A particle in a polyomino of 14 squares with three partitions

· · · · A ·
B C D E F G
H I J K L M
N · · · · ·

A to N are unit squares. Walls of zero thickness stand between E and K, between K and L and between L and M. Bound the lowest eigenvalue λ of the continuum −∇² in the lettered region, with ψ = 0 on its walls. Is the five-point finite-difference eigenvalue a bound here?

Bounds are rounded outwards (lower ones down, upper ones up). Gaps and percentages come from the printed bounds.

Enlarging the region lowers λ, so the enclosing 6×4 box gives λ ≥ π²(1/36 + 1/16) ≥ 0.8910. Rounding it into a disc of the same area 14 also lowers it (Faber–Krahn), so λ ≥ 2.4048²π/14 ≥ 1.297. Along a wall-to-wall chord of length ℓ, the kinetic energy is at least π²/ℓ² per unit probability. Summed over the axis-parallel chords through a point, 1/ℓ² is 1/36 + 1/9 = 5/36 in B and F; 1/16 + 1/9 = 25/144 in H; 1/36 + 1/4 = 5/18 in C, D and G; 1/16 + 1/4 = 5/16 in I and J; 1/36 + 1 = 37/36 in E; 1/16 + 1 = 17/16 in K; and no less in A, L, M and N. So λ ≥ 5π²/36 ≥ 1.370.

The inscribed 3×2 rectangle BCDHIJ gives λ ≤ 13π²/36 ≤ 3.565. A better trial state mixes the normalized ground states of four rectangles, each extended by zero: u₁ on BCDHIJ (3×2, level 3.565), u₂ on BCDEFG (6×1, level 10.15), u₃ on HIJK (4×1, level 10.49) and u₄ on BHN (1×3, level 10.97). Where they overlap, (∫uᵢuⱼ, ∫∇uᵢ·∇uⱼ) is (0.360, 0.988) for u₁u₂; (0.534, 1.65) for u₁u₃; (0.290, 0.637) for u₁u₄; (0.0478, 0.0657) for u₂u₄; (0.171, 0.295) for u₃u₄. These are rounded to the safe side, and ψ = 50u₁ + 2u₂ + 2u₃ + 3u₄ has ∫ψ² ≥ 2785.4256 and ∫|∇ψ|² ≤ 9816.8184, so λ ≤ 3.525.

Hersch's method gives each shared edge its own number p, and adds p∫ψ² over that edge to the energy on one side and −p∫ψ² on the other, which changes nothing in total. Each square then separates into intervals with these Robin coefficients at their ends (∞ at walls), and λ is at least the lowest square's level. The table gives each interval's two coefficients and its ground state, with rounded constants and coordinates measured within the square, and adds up the exact levels, each rounded down.

square | x ends: ground state | y ends: ground state | level ≥
A | (∞, ∞): sin(πx) | (−2.6, ∞): sinh(2.57(1−y)) | 9.86 − 6.61 = 3.25
B | (∞, −0.65): sin(0.990x) | (−0.1, ∞): sin(1.50(1−y)) | 0.97 + 2.26 = 3.23
C | (0.65, 0.35): cos(0.952x − 0.60) | (−0.07, ∞): sin(1.52(1−y)) | 0.90 + 2.32 = 3.22
D | (−0.35, 2.56): sin(0.860(1−x) + 0.32) | (0.01, ∞): sin(1.58(1−y)) | 0.73 + 2.48 = 3.21
E | (−2.56, 0.79): cosh(2.58(1−x) + 0.32) | (∞, ∞): sin(πy) | −6.64 + 9.86 = 3.22
F | (−0.79, 1.72): sinh(0.574(1−x) + 0.35) | (2.6, 2.6): cos(1.89y − 0.94) | −0.33 + 3.55 = 3.22
G | (−1.72, ∞): sinh(1.58(1−x)) | (2.6, ∞): sin(2.40(1−y)) | −2.50 + 5.74 = 3.24
H | (∞, −0.33): sin(1.33x) | (2.6, 0.1): sin(1.22y + 0.44) | 1.76 + 1.47 = 3.23
I | (0.33, 0.33): cos(0.791x − 0.40) | (∞, 0.07): sin(1.61y) | 0.62 + 2.60 = 3.22
J | (−0.33, 2.6): sin(0.886(1−x) + 0.33) | (∞, −0.01): sin(1.56y) | 0.78 + 2.44 = 3.22
K | (−2.6, ∞): sinh(2.57(1−x)) | (∞, ∞): sin(πy) | −6.61 + 9.86 = 3.25
L | (∞, ∞): sin(πx) | (∞, −2.6): sinh(2.57y) | 9.86 − 6.61 = 3.25
M | (∞, ∞): sin(πx) | (∞, −2.6): sinh(2.57y) | 9.86 − 6.61 = 3.25
N | (∞, ∞): sin(πx) | (∞, −2.6): sinh(2.57y) | 9.86 − 6.61 = 3.25

Hence λ ≥ 3.21, set by D. Subdividing tightens this. Each row below uses the optimal p on its grid for the lower bound, and Rayleigh–Ritz with piecewise biquadratic functions for the upper one. Graded parts grow as 1:3:5:… from both ends.

parts per side | numbers p | functions | lower | upper | gap/upper | time
1 | 15 | 31 | 3.23 | 3.41 | 5.3% | 8 ms
2 equal | 86 | 173 | 3.265 | 3.364 | 2.9% | 20 ms
4 equal | 396 | 793 | 3.299 | 3.352 | 1.6% | 50 ms
8 equal | 1688 | 3377 | 3.319 | 3.347 | 0.84% | 0.2 s
8 graded | 1688 | 3377 | 3.331 | 3.343 | 0.36% | 0.2 s
16 graded | 6960 | 13921 | 3.3380 | 3.3416 | 0.11% | 0.7 s

The certificate's 3.21 closes 93% of the gap between the chords' 1.370 and the upper bound 3.3416.

On a box, the five-point Laplacian always underestimates λ. On this region it gives, in floating point:

spacing | inner points | eigenvalue | verdict
1/2 | 31 | 3.3146 | too low
1/3 | 88 | 3.3570 | too high
1/4 | 173 | 3.3652 | too high
1/6 | 427 | 3.3648 | too high
1/8 | 793 | 3.3616 | too high
1/12 | 1861 | 3.3564 | too high
1/16 | 3377 | 3.3532 | too high
1/24 | 7753 | 3.3495 | too high

It errs on both sides, so it is no bound of either kind.